A sum of squares for a multi-spin Ising model in a transverse field on a star with four arms

Each site has a spin ½ with Pauli matrices X, Y, Z, and a string is a product of these. Enclose the lowest eigenvalue E₀ of
  (a) H = Z₁Z₃Z₄ + Z₁Z₄Z₅ + Z₁Z₂Z₃ + Z₁Z₂Z₅ + Z₁Z₃Z₅ + Z₁Z₂Z₄ − X₁ − X₂ − X₃ − X₄ − X₅
  (b) H = −Z₁Z₃Z₄ − 4Z₁Z₄Z₅ − 4Z₁Z₂Z₃ − Z₁Z₂Z₅ − 4Z₁Z₃Z₅ − 4Z₁Z₂Z₄ − 2X₁ − X₂ − X₃ − X₄ − X₅

Bounds are rounded outwards (lower ones down, upper ones up). Unless stated otherwise, percentages come from the rounded numbers as printed.

(a) Giving each term its own lowest eigenvalue, E₀ ≥ −11. The aim is to write the energy as a constant plus squares A†A, whose means cannot be negative. H is unchanged by the site permutations (2 3 4 5) and (2 3). Average the ground state over the group that these generate, and write ≃ between operators that then have equal means. Then H ≃ 6Z₁Z₂Z₃ − X₁ − 4X₂. In A†A, two strings with real coefficients leave a cross term only if they commute, and a relative factor i reverses that. Take
  A₁ = 6Z₁Z₂Z₄ − 3iY₁Z₂Z₄ + iZ₁Y₃Z₄ + iZ₁Z₄Y₅ + 2Z₂Z₃ + 2Z₂Z₄ + 2Z₂Z₃Z₄Z₅
    A₁†A₁ = 59 − 36X₁ + 24Z₁Z₃Z₄ + 24Z₁ + 24Z₁Z₃Z₅ + 2Y₃Y₅ + 4Z₁Z₂X₃Z₄ + 4Z₁Z₂X₃Z₅ + 4Z₁Z₂Z₃X₅ + 8Z₃Z₄ + 8Z₄Z₅ + 8Z₃Z₅ ≃ 59 − 36X₁ + 48Z₁Z₂Z₃ + 24Z₁ + 2Y₂Y₃ + 12Z₁Z₂Z₃X₄ + 24Z₂Z₃
  A₂ = 6 + 2Z₁Z₂Z₃ + 2Z₁Z₂Z₄ − 4X₂ + iZ₁Y₂Z₅ − 2Z₂Z₄ + Z₃Z₄
    A₂†A₂ = 66 + 28Z₁Z₂Z₃ + 28Z₁Z₂Z₄ − 48X₂ − 24Z₂Z₄ + 20Z₃Z₄ + 4X₂Z₃Z₅ − 8Z₁Z₃Z₄ + 4X₂Z₄Z₅ − 8Z₁ + 8Z₁Z₂Z₅ − 8X₂Z₃Z₄ − 4Z₁X₂Z₄Z₅ − 4Z₂Z₃ ≃ 66 + 56Z₁Z₂Z₃ − 48X₂ − 8Z₂Z₃ − 8Z₁ − 4Z₁Z₂Z₃X₄
Let W = A₁†A₁ + 3A₂†A₂, and compare it with the energy term by term:
operator | coefficient in W | in 36H
Z₁Z₂Z₃ | 48 + 3·56 = 216 | 216
X₁ | −36 | −36
X₂ | 3·(−48) = −144 | −144
Z₁ | 24 + 3·(−8) = 0 | 0
Y₂Y₃ | 2 | 0
Z₁Z₂Z₃X₄ | 12 + 3·(−4) = 0 | 0
Z₂Z₃ | 24 + 3·(−8) = 0 | 0
1 | 59 + 3·66 = 257 | 0
So 36H ≃ W − 257 − 2Y₂Y₃. As ⟨W⟩ ≥ 0 and no string's mean exceeds 1 in size, E₀ ≥ (−257 − 2)/36 = −259/36 ≥ −7.1945.

For an upper bound, take these blocks side by side (unnormalized, with Z = 1 on ↑):
  |↑↓⟩ + |↓↑⟩ + 7|↓↓⟩ on sites 1 and 3, with ⟨X₁⟩ = ⟨X₃⟩ = 14/51, ⟨Z₁⟩ = −49/51, ⟨Z₁Z₃⟩ = 47/51
  |↑↓⟩ + |↓↑⟩ + 6|↓↓⟩ on sites 2 and 5, with ⟨X₂⟩ = ⟨X₅⟩ = 6/19, ⟨Z₂⟩ = ⟨Z₅⟩ = −18/19, ⟨Z₂Z₅⟩ = 17/19
  |↑⟩ + 5|↓⟩ on site 4, with ⟨X₄⟩ = 5/13, ⟨Z₄⟩ = −12/13
A term's mean is the product of its parts' means in the blocks. This gives ⟨H⟩ = (47/51)·(−12/13) + (−49/51)·(−12/13)·(−18/19) + (47/51)·(−18/19) + (−49/51)·(17/19) + (47/51)·(−18/19) + (−49/51)·(−18/19)·(−12/13) − 14/51 − 6/19 − 14/51 − 5/13 − 6/19 ≤ −6.7020.

Hence −7.1945 ≤ E₀ ≤ −6.7020, a gap of 7.3% of the trial energy's depth below the spectrum's mean (at 0). Numerically (uncertified) E₀ ≈ −6.9028, so the lower bound has 59% of the slack. Of the unrounded lower bound's slack in the ground state, in shares rounded to add up, the squares in turn hold 34%, 44%, and the leftover terms 22%.

(b) Term by term, E₀ ≥ −24. H is unchanged by the site permutations (2 3 5 4) and (2 5). Average the ground state over the group that these generate, and write ≃ between operators that then have equal means. Then H ≃ −2Z₁Z₂Z₅ − 16Z₁Z₂Z₃ − 2X₁ − 4X₂. Take
  A₁ = Y₁Z₃Z₄ − Z₁Y₃Z₄ − Y₁Z₃Z₅ + Z₁Y₃Z₅
    A₁² = 4 − 4X₁X₃ − 4Z₄Z₅ + 4X₁X₃Z₄Z₅ ≃ 4 − 4X₁X₂ − 4Z₂Z₃ + 4X₁Z₂Z₃X₄
  A₂ = 4 − 9Z₁Z₂Z₃ + iY₁ + iY₁Z₂Z₃ + 2iZ₁Y₂Z₃ − iY₁Z₂Z₅ + 4Z₃Z₄ + Z₃Z₅
    A₂†A₂ = 121 − 72Z₁Z₂Z₃ + 32Z₃Z₄ + 6Z₃Z₅ − 18X₁Z₂Z₃ − 18X₁ − 36X₂ + 18X₁Z₃Z₅ − 72Z₁Z₂Z₄ − 18Z₁Z₂Z₅ + 2Z₂Z₃ − 2Z₂Z₅ + 4X₁X₂ − 4X₁X₂Z₃Z₅ + 8Z₄Z₅ ≃ 121 − 144Z₁Z₂Z₃ + 30Z₂Z₅ + 16Z₂Z₃ − 18X₁ − 36X₂ − 18Z₁Z₂Z₅ + 4X₁X₂ − 4X₁Z₂Z₃X₄
Let W = A₁² + A₂†A₂:
operator | in W | in 9H
Z₁Z₂Z₅ | −18 | −18
Z₁Z₂Z₃ | −144 | −144
X₁ | −18 | −18
X₂ | −36 | −36
X₁X₂ | −4 + 4 = 0 | 0
Z₂Z₃ | −4 + 16 = 12 | 0
X₁Z₂Z₃X₄ | 4 − 4 = 0 | 0
Z₂Z₅ | 30 | 0
1 | 4 + 121 = 125 | 0
So 9H ≃ W − 125 − 12Z₂Z₃ − 30Z₂Z₅. Thus E₀ ≥ (−125 − 12 − 30)/9 = −167/9 ≥ −18.5556.

For an upper bound, take the uniform mixture with Z₁Z₂Z₄ = Z₁Z₃Z₄ = Z₁Z₃Z₅ = Z₁Z₄Z₅ = 1. Only products of the fixed strings have nonzero means, so ⟨Z₁Z₂Z₃⟩ = ⟨Z₁Z₂Z₅⟩ = 1, ⟨X₁⟩ = ⟨X₂⟩ = ⟨X₃⟩ = ⟨X₄⟩ = ⟨X₅⟩ = 0. This gives ⟨H⟩ = −1 − 4 − 4 − 1 − 4 − 4 = −18.

Hence −18.5556 ≤ E₀ ≤ −18, a gap of 3.1% of the trial energy's depth below the spectrum's mean (at 0). Numerically E₀ ≈ −18.3418, so the upper bound has 62% of the slack. The squares hold 2%, 67%, and the leftover terms 31%.